Lowest level of a polyomino of 14 squares with free, repulsive and attractive walls

A B C D · ·
· E F G H ·
I J K L M N

In the union of these 14 unit squares, a particle has the energy ∫|∇ψ|² + ∮αψ², so that ∂ψ/∂n + αψ = 0 on the boundary. Here α = −1 along the right of N; α = 2 along the top of I and the left of A; and α = 0 (free, or Neumann) on every other wall. Bound the lowest eigenvalue λ, in the continuum, and decide its sign. Also bound s = ∫ψ² over the wall with α = −1, for the normalized ground state.

Bounds are rounded outwards (lower ones down, upper ones up). Gaps and the bounds on s come from the printed numbers.

A constant ψ gives λ ≤ (2×2 − 1×1)/14 = 3/14. Along a straight run of squares, the energy per unit probability is at least the lowest level of an interval with the same length and end coefficients.

direction | runs | length | α at the ends | level ≥
along x | ABCD | 4 | 0, 2 | 0.122
along x | EFGH | 4 | 0, 0 | 0
along x | IJKLMN | 6 | −1, 0 | −1.001
along y | A, N | 1 | 0, 0 | 0
along y | BEJ, CFK, DGL | 3 | 0, 0 | 0
along y | HM | 2 | 0, 0 | 0
along y | I | 1 | 0, 2 | 1.159

No square's two runs are cheaper than J's, so slicing gives λ ≥ −1.001.

From above, try a piecewise bilinear ψ with these corner values:

 0  0  0  0  0  ·  ·
 0  0  0  0  1  2  ·
 0  0  0  1  2  5 20
 0  0  0  1  2  7 20

Summed over A to N, ∫|∇ψ|² = (0 + 0 + 0 + 4 + 0 + 4 + 12 + 52 + 0 + 0 + 6 + 6 + 106 + 1186)/6 = 688/3 and ∫ψ² = (0 + 0 + 0 + 4 + 0 + 4 + 42 + 250 + 0 + 0 + 12 + 84 + 628 + 6676)/36 = 1925/9. The integral of ψ² is 400 where α = −1 and 0 where α = 2. So λ ≤ −1536/1925 ≤ −0.7979.

Hersch's method gives each shared edge its own number p, and adds p∫ψ² over that edge to the energy on one side and −p∫ψ² on the other, which changes nothing in total. Each square then separates into intervals with these Robin coefficients at their ends (α at walls), and λ is at least the lowest square's level. The table gives each interval's two coefficients and its ground state, with rounded constants and coordinates measured within the square, and adds up the exact levels, each rounded down.

square | x ends: ground state | y ends: ground state | level ≥
A | (2, −1.06): sinh(0.954x + 0.52) | (0, 0): 1 | −0.911
B | (1.06, −0.78): sinh(0.708x + 0.81) | (−0.36, 0): cosh(0.638(1−y)) | −0.502 − 0.408 = −0.910
C | (0.78, −0.72): sinh(0.701x + 1.5) | (−0.37, 0): cosh(0.648(1−y)) | −0.493 − 0.421 = −0.914
D | (0.72, 0): cos(0.759(1−x)) | (−1.02, 0): cosh(1.22(1−y)) | 0.576 − 1.480 = −0.904
E | (0, −0.9): cosh(1.12x) | (0.01, 0.36): cos(0.576y − 0.017) | −1.247 + 0.331 = −0.916
F | (0.9, −0.94): cosh(0.947x + 1.8) | (−0.28, 0.37): sinh(0.115(1−y) + 0.32) | −0.898 − 0.014 = −0.912
G | (0.94, −1.08): cosh(1.10x + 1.3) | (−0.32, 1.02): sin(0.549(1−y) + 0.49) | −1.208 + 0.301 = −0.907
H | (1.08, 0): cos(0.885(1−x)) | (−1.12, 0): cosh(1.30(1−y)) | 0.782 − 1.690 = −0.908
I | (0, −1.28): cosh(1.43x) | (0, 2): cos(1.08y) | −2.057 + 1.159 = −0.898
J | (1.28, −0.99): sinh(0.946x + 0.95) | (0, −0.01): cosh(0.100y) | −0.896 − 0.011 = −0.907
K | (0.99, −1.07): cosh(1.08x + 1.6) | (0, 0.28): cos(0.506y) | −1.169 + 0.255 = −0.914
L | (1.07, −1.09): cosh(1.09x + 2.3) | (0, 0.32): cos(0.537y) | −1.194 + 0.288 = −0.906
M | (1.09, −1.29): cosh(1.31x + 1.2) | (0, 1.12): cos(0.896y) | −1.709 + 0.802 = −0.907
N | (1.29, −1): sinh(0.957x + 0.96) | (0, 0): 1 | −0.917

Hence λ ≥ −0.917, set by N. Subdividing tightens this. Each row below uses the optimal p on its grid for the lower bound, and Rayleigh–Ritz with piecewise biquadratic functions for the upper one. The best trial state's kinetic energy is 1.19. Graded parts grow as 1:3:5:… from both ends.

parts per side | numbers p | functions | lower | upper | gap/kinetic energy | time
1 | 18 | 77 | −0.916 | −0.891 | 2.1% | 9 ms
2 equal | 92 | 265 | −0.908 | −0.896 | 1.0% | 20 ms
4 graded | 408 | 977 | −0.9014 | −0.8983 | 0.26% | 50 ms
8 graded | 1712 | 3745 | −0.89955 | −0.89874 | 0.068% | 0.2 s
16 graded | 7008 | 14657 | −0.89902 | −0.89880 | 0.018% | 1.0 s

The attraction pulls λ below zero, which the bilinear trial state is the first to prove.

If α = −1 is changed to β, the old ground state shows that the new level is at most −0.89880 + (β + 1)s.

β | lower | upper | hence
−1.5 | −2.1932 | −2.1927 | s ≤ 2.59
−1.1 | −1.1185 | −1.1180 | s ≤ 2.20
−0.9 | −0.70059 | −0.70023 | s ≥ 1.98
−0.5 | −0.13755 | −0.13736 | s ≥ 1.52

The best biquadratic trial state has s = 2.09.